Which excitation classes a density-matrix bound needs: singlet p-benzyne (C₆H₄), (6e, 6o)

The model geometry, chosen for the singlet, is planar D2h, with these bond lengths in Å: C1–C2, C1–C6, C3–C4, C4–C5 1.34; C2–C3, C5–C6 1.45; C2–H1, C3–H2, C5–H3, C6–H4 1.08. Angles: C6–C1–C2 124°, H1–C2–C1 126°. H is the Coulomb Hamiltonian of 6 electrons in the 6 natural orbitals of a ¹Ag CASSCF/cc-pVDZ solution, with 17 inner orbitals (5 ag, 3 b₃g, 5 b₁u, 4 b₂u) kept full. This finite model is defined by its integrals in double precision, and its lower bounds say nothing about the continuum.

Orbitals (D2h labels; main atomic weights):
1 (b₃u): π(C–C); C2/C3/C5/C6 2p 66%, C1/C4 2p 34%
2 (b₂g): π(C–C); C1/C4 2p 61%, C2/C3/C5/C6 2p 38%
3 (b₁g): π(C2–C3, C5–C6); C2/C3/C5/C6 2p 99%
4 (au): π*(C2–C3, C5–C6); C2/C3/C5/C6 2p 99%
5 (b₃u): π*(C–C); C1/C4 2p 66%, C2/C3/C5/C6 2p 33%
6 (b₂g): π*(C–C); C2/C3/C5/C6 2p 62%, C1/C4 2p 38%

The determinant Φ with occupations |222000⟩ lies at −229.2886 hartree. E is H's lowest singlet eigenvalue, in millihartree (mEh) from there, and −E will be called the correlation energy. If operators are sorted by whether each index is filled or empty in Φ, which classes tighten the lower bound?

Energy bounds are rounded outwards (lower ones down, upper ones up). The gaps and percentages that follow come from the printed numbers.

⟨H⟩ is linear in the one- and two-electron density matrices (the moments), so its minimum under conditions that every state obeys is a lower bound, here certified in interval arithmetic. The minimizing moments are called the optimum. With annihilators a, occupations n = a†a and their total N, ⟨B†B⟩ ≥ 0 for any linear combination B of monomials aa (D), a†a† (Q) or a†a (G). For aaa (T1) or a†aa (T2), the three-electron terms cancel in ⟨B†B + BB†⟩ ≥ 0. The moments are spin-invariant, and obey the sum rules ⟨X(N − 6)⟩ = ⟨XS_z⟩ = 0 for X = 1 or a†a.

Full CI (52 ¹Ag functions) gives a state Ψ with the leading weights |222000⟩ 0.890, |211110⟩ 0.031, |220200⟩ 0.027, |202020⟩ 0.014, |121101⟩ 0.013, |112011⟩ 0.011 and occupations 1.963, 1.917, 1.892, 0.112, 0.081, 0.034. Ψ proves E ≤ −73.611 and is numerically exact, so a lower bound's gap to that is its own slack. DQG gives E ≥ −85.27 in 0.04 s, a gap of 11.659 mEh, or 16% of the correlation energy.

Write o for an annihilator on the filled orbitals 1, 2 and 3, and v for one on the empty 4, 5 and 6. The column Φ has ⟨B†B⟩, or ⟨B†B + BB†⟩, in Φ for a monomial B on distinct spin orbitals. Moments are uncertified. Barring one class of monomials from the B of DQG gives:
class | monomials | Φ | E ≥ without it | factor on the gap
oo (D) | C(6,2) = 15 | 1 | −88.77 | ×1.30
ov (D) | 6×6 = 36 | 0 | −87.02 | ×1.15
vv (D) | C(6,2) = 15 | 0 | −88.83 | ×1.31
o†o† (Q) | C(6,2) = 15 | 0 | −88.43 | ×1.27
o†v† (Q) | 6×6 = 36 | 0 | −86.67 | ×1.12
v†v† (Q) | C(6,2) = 15 | 1 | −88.40 | ×1.27
o†o (G) | 6×6 = 36 | 0 | −117.6 | ×3.77
o†v (G) | 6×6 = 36 | 0 | −185.2 | ×9.57
v†o (G) | 6×6 = 36 | 1 | −173.3 | ×8.55
v†v (G) | 6×6 = 36 | 0 | −127.3 | ×4.60

Without vv, the optimum violates D, for example on orbitals 3 [π(C2–C3, C5–C6)], 4 [π*(C2–C3, C5–C6)] and 6 [π*(C–C)]. Take B₁ = a₃↓a₃↑, B₂ = a₄↓a₄↑ and B₃ = a₆↓a₆↑.
rounded mean of | Ψ | optimum
B₁†B₁ = n₃↑n₃↓ | 0.923 | 0.928
B₂†B₂ = n₄↑n₄↓ | 0.034 | 0.034
B₃†B₃ = n₆↑n₆↓ | 0.004 | 0.008
B₁†B₂ = a†₃↑a†₃↓a₄↓a₄↑ | −0.164 | −0.161
B₁†B₃ = a†₃↑a†₃↓a₆↓a₆↑ | −0.028 | −0.071
B₂†B₃ = a†₄↑a†₄↓a₆↓a₆↑ | 0.008 | 0.001
For B = B₁ + 3B₂ + 4B₃, the last column gives ⟨B†B⟩ = 0.928 + 9×0.034 + 16×0.008 − 6×0.161 − 8×0.071 + 24×0.001 = −0.148, against 0.277 in Ψ.

Without o†o†, the optimum violates Q, for example on orbitals 2 [π(C–C)], 3 [π(C2–C3, C5–C6)] and 4 [π*(C2–C3, C5–C6)]. Take B₁ = a†₄↑a†₄↓, B₂ = a†₃↑a†₃↓ and B₃ = a†₂↑a†₂↓.
rounded mean of | Ψ | optimum
B₁†B₁ = (1−n₄↑)(1−n₄↓) = 1 − n₄↑ − n₄↓ + n₄↑n₄↓ | 0.921 | 0.921
B₂†B₂ = (1−n₃↑)(1−n₃↓) = 1 − n₃↑ − n₃↓ + n₃↑n₃↓ | 0.032 | 0.032
B₃†B₃ = (1−n₂↑)(1−n₂↓) = 1 − n₂↑ − n₂↓ + n₂↑n₂↓ | 0.019 | 0.021
B₁†B₂ = a₄↓a₄↑a†₃↑a†₃↓ = a†₃↑a†₃↓a₄↓a₄↑ | −0.164 | −0.165
B₁†B₃ = a₄↓a₄↑a†₂↑a†₂↓ = a†₂↑a†₂↓a₄↓a₄↑ | −0.045 | −0.080
B₂†B₃ = a₃↓a₃↑a†₂↑a†₂↓ = a†₂↑a†₂↓a₃↓a₃↑ | 0.012 | −0.004
For B = B₁ + 4B₂ + 3B₃, the last column gives ⟨B†B⟩ = 0.921 + 16×0.032 + 9×0.021 − 8×0.165 − 6×0.080 − 24×0.004 = −0.274, against 0.310 in Ψ.

Without o†v, the optimum violates G, for example on orbitals 2 [π(C–C)], 3 [π(C2–C3, C5–C6)], 4 [π*(C2–C3, C5–C6)] and 5 [π*(C–C)]. Take B₁ = a†₅↑a₃↑, B₂ = a†₂↑a₄↑ and B₃ = a†₂↓a₄↓.
rounded mean of | Ψ | optimum
B₁†B₁ = n₃↑(1−n₅↑) = n₃↑ − n₃↑n₅↑ | 0.923 | 0.860
B₂†B₂ = (1−n₂↑)n₄↑ = n₄↑ − n₂↑n₄↑ | 0.019 | 0.115
B₃†B₃ = (1−n₂↓)n₄↓ = n₄↓ − n₂↓n₄↓ | 0.019 | 0.115
B₁†B₂ = a†₃↑a₅↑a†₂↑a₄↑ = a†₂↑a†₃↑a₅↑a₄↑ | 0.076 | 0.321
B₁†B₃ = a†₃↑a₅↑a†₂↓a₄↓ = a†₂↓a†₃↑a₅↑a₄↓ | 0.096 | 0.210
B₂†B₃ = a†₄↑a₂↑a†₂↓a₄↓ = −a†₂↓a†₄↑a₄↓a₂↑ | 0.015 | −0.003
For B = B₁ − 2B₂ − B₃, the last column gives ⟨B†B⟩ = 0.860 + 4×0.115 + 0.115 − 4×0.321 − 2×0.210 − 4×0.003 = −0.281, against 0.582 in Ψ.

Now add one three-index class to DQG. An eigenvalue is the least value of a condition's mean square over B with coefficients of norm 1, here at the DQG optimum (– if above −10⁻⁵).
class | monomials | Φ | eigenvalue | E ≥ | gap closed
ooo (T1) | C(6,3) = 20 | 1 | – | −85.27 | 0%
oov (T1) | C(6,2)×6 = 90 | 0 | −0.0063 | −81.14 | 35%
ovv (T1) | 6×C(6,2) = 90 | 0 | −0.0062 | −81.42 | 33%
vvv (T1) | C(6,3) = 20 | 1 | – | −85.27 | 0%
o†oo (T2) | 6×C(6,2) = 90 | 0 | −0.0010 | −85.26 | 0.1%
o†ov (T2) | 6×6×6 = 216 | 0 | −0.013 | −81.52 | 32%
o†vv (T2) | 6×C(6,2) = 90 | 1 | – | −85.27 | 0%
v†oo (T2) | 6×C(6,2) = 90 | 1 | – | −85.27 | 0%
v†ov (T2) | 6×6×6 = 216 | 0 | −0.014 | −81.52 | 32%
v†vv (T2) | 6×C(6,2) = 90 | 0 | −0.0015 | −85.25 | 0.2%

Within oov, the DQG optimum violates T1, for example on orbitals 1, 2 [π(C–C)], 3 [π(C2–C3, C5–C6)] and 5, 6 [π*(C–C)]. Take B₁ = a₅↑a₃↑a₁↑ and B₂ = a₆↑a₃↑a₂↑ (braces are anticommutators).
rounded mean of | Ψ | DQG
{B₁†, B₁} = n₁↑n₃↑n₅↑ + (1−n₁↑)(1−n₃↑)(1−n₅↑) = 1 − n₁↑ − n₃↑ − n₅↑ + n₁↑n₃↑ + n₁↑n₅↑ + n₃↑n₅↑ | 0.0172 | 0.0137
{B₂†, B₂} = n₂↑n₃↑n₆↑ + (1−n₂↑)(1−n₃↑)(1−n₆↑) | 0.0123 | 0.0024
{B₁†, B₂} = [n₃↑ + (1−n₃↑)]a†₁↑a†₅↑a₆↑a₂↑ = a†₁↑a†₅↑a₆↑a₂↑ | 0.0098 | 0.0091
In the last column the cross term's size exceeds the Cauchy–Schwarz limit √(0.0137×0.0024) = 0.0057. For B = B₁ − 2B₂, ⟨B†B + BB†⟩ = 0.0137 + 4×0.0024 − 4×0.0091 = −0.0131, against 0.0272 in Ψ. Alone, this 2×2 block gives E ≥ −85.19, closing 0.7% of the gap.

Two classes in the same B also bring their cross terms. The best six of the 21 pairs within T1 or T2:
pair | their separate shares | E ≥ | gap closed
oov with vvv | 35% and 0% | −79.09 | 53%
ovv with ooo | 33% and 0% | −79.22 | 52%
oov with ovv | 35% and 33% | −79.35 | 51%
o†ov with v†ov | 32% and 32% | −79.44 | 50%
o†vv with v†ov | 0% and 32% | −79.87 | 46%
o†ov with v†oo | 32% and 0% | −80.08 | 45%

Across oov and vvv, the DQG optimum violates T1, for example on orbitals 2 [π(C–C)], 3 [π(C2–C3, C5–C6)], 4 [π*(C2–C3, C5–C6)] and 5, 6 [π*(C–C)]. Take B₁ = a₆↑a₅↑a₄↑ and B₂ = a₆↑a₃↑a₂↑.
rounded mean of | Ψ | DQG
{B₁†, B₁} = n₄↑n₅↑n₆↑ + (1−n₄↑)(1−n₅↑)(1−n₆↑) = 1 − n₄↑ − n₅↑ − n₆↑ + n₄↑n₅↑ + n₄↑n₆↑ + n₅↑n₆↑ | 0.896 | 0.905
{B₂†, B₂} = n₂↑n₃↑n₆↑ + (1−n₂↑)(1−n₃↑)(1−n₆↑) | 0.012 | 0.002
{B₁†, B₂} = [n₆↑ + (1−n₆↑)]a†₄↑a†₅↑a₃↑a₂↑ = a†₄↑a†₅↑a₃↑a₂↑ | 0.076 | 0.089
In the last column the cross term's size exceeds the Cauchy–Schwarz limit √(0.905×0.002) = 0.043. For B = B₁ − 7B₂, ⟨B†B + BB†⟩ = 0.905 + 49×0.002 − 14×0.089 = −0.243, against 0.420 in Ψ. Alone, this 2×2 block gives E ≥ −84.95, closing 2.7% of the gap.

Across oov and ovv, the DQG optimum violates T1, for example on orbitals 2 [π(C–C)], 3 [π(C2–C3, C5–C6)], 4 [π*(C2–C3, C5–C6)] and 6 [π*(C–C)]. Take B₁ = a₆↓a₆↑a₃↑, B₂ = a₆↑a₃↑a₂↓ and B₃ = a₄↓a₄↑a₃↑.
rounded mean of | Ψ | DQG
{B₁†, B₁} = n₃↑n₆↑n₆↓ + (1−n₃↑)(1−n₆↑)(1−n₆↓) = 1 − n₃↑ − n₆↑ − n₆↓ + n₃↑n₆↑ + n₃↑n₆↓ + n₆↑n₆↓ | 0.0481 | 0.0415
{B₂†, B₂} = n₂↓n₃↑n₆↑ + (1−n₂↓)(1−n₃↑)(1−n₆↑) | 0.0181 | 0.0079
{B₃†, B₃} = n₃↑n₄↑n₄↓ + (1−n₃↑)(1−n₄↑)(1−n₄↓) | 0.0058 | 0.0055
{B₁†, B₂} = [n₃↑n₆↑ − (1−n₃↑)(1−n₆↑)]a†₆↓a₂↓ = −(1 − n₃↑ − n₆↑)a†₆↓a₂↓ | −0.0012 | −0.0047
{B₁†, B₃} = [n₃↑ + (1−n₃↑)]a†₆↑a†₆↓a₄↓a₄↑ = a†₆↑a†₆↓a₄↓a₄↑ | 0.0079 | 0.0148
{B₂†, B₃} = −[n₃↑ + (1−n₃↑)]a†₂↓a†₆↑a₄↓a₄↑ = −a†₂↓a†₆↑a₄↓a₄↑ | 0.0006 | 0.0022
For B = B₁ + B₂ − 2B₃, the last column gives ⟨B†B + BB†⟩ = 0.0415 + 0.0079 + 4×0.0055 − 2×0.0047 − 4×0.0148 − 4×0.0022 = −0.0060, against 0.0530 in Ψ. Alone, this 3×3 block gives E ≥ −85.25, closing 0.2% of the gap.

From the best pair, classes are added according to the eigenvalue that they expose at the last optimum.
added | eigenvalue | spin-adapted operators | E ≥ | gap over −E | DQG gap closed | seconds
oov, vvv | −0.011 | 45 | −79.09 | 7.4% | 53% | 0.05
ovv | −0.0056 | 81 | −76.51 | 3.9% | 75% | 0.07
ooo | −0.00052 | 90 | −76.30 | 3.7% | 77% | 0.06
o†ov, v†ov | −0.00067 | 252 | −76.27 | 3.6% | 77% | 0.1
o†vv | −0.00095 | 288 | −75.88 | 3.1% | 81% | 0.1
o†oo | −0.00067 | 324 | −75.226 | 2.2% | 86% | 0.2
v†vv | −0.00052 | 360 | −74.732 | 1.5% | 90% | 0.2
v†oo | −0.00029 | 396 | −74.077 | 0.63% | 96% | 0.2

With 11% of the operators, oov and vvv bring 55% of what all of T1 and T2 bring.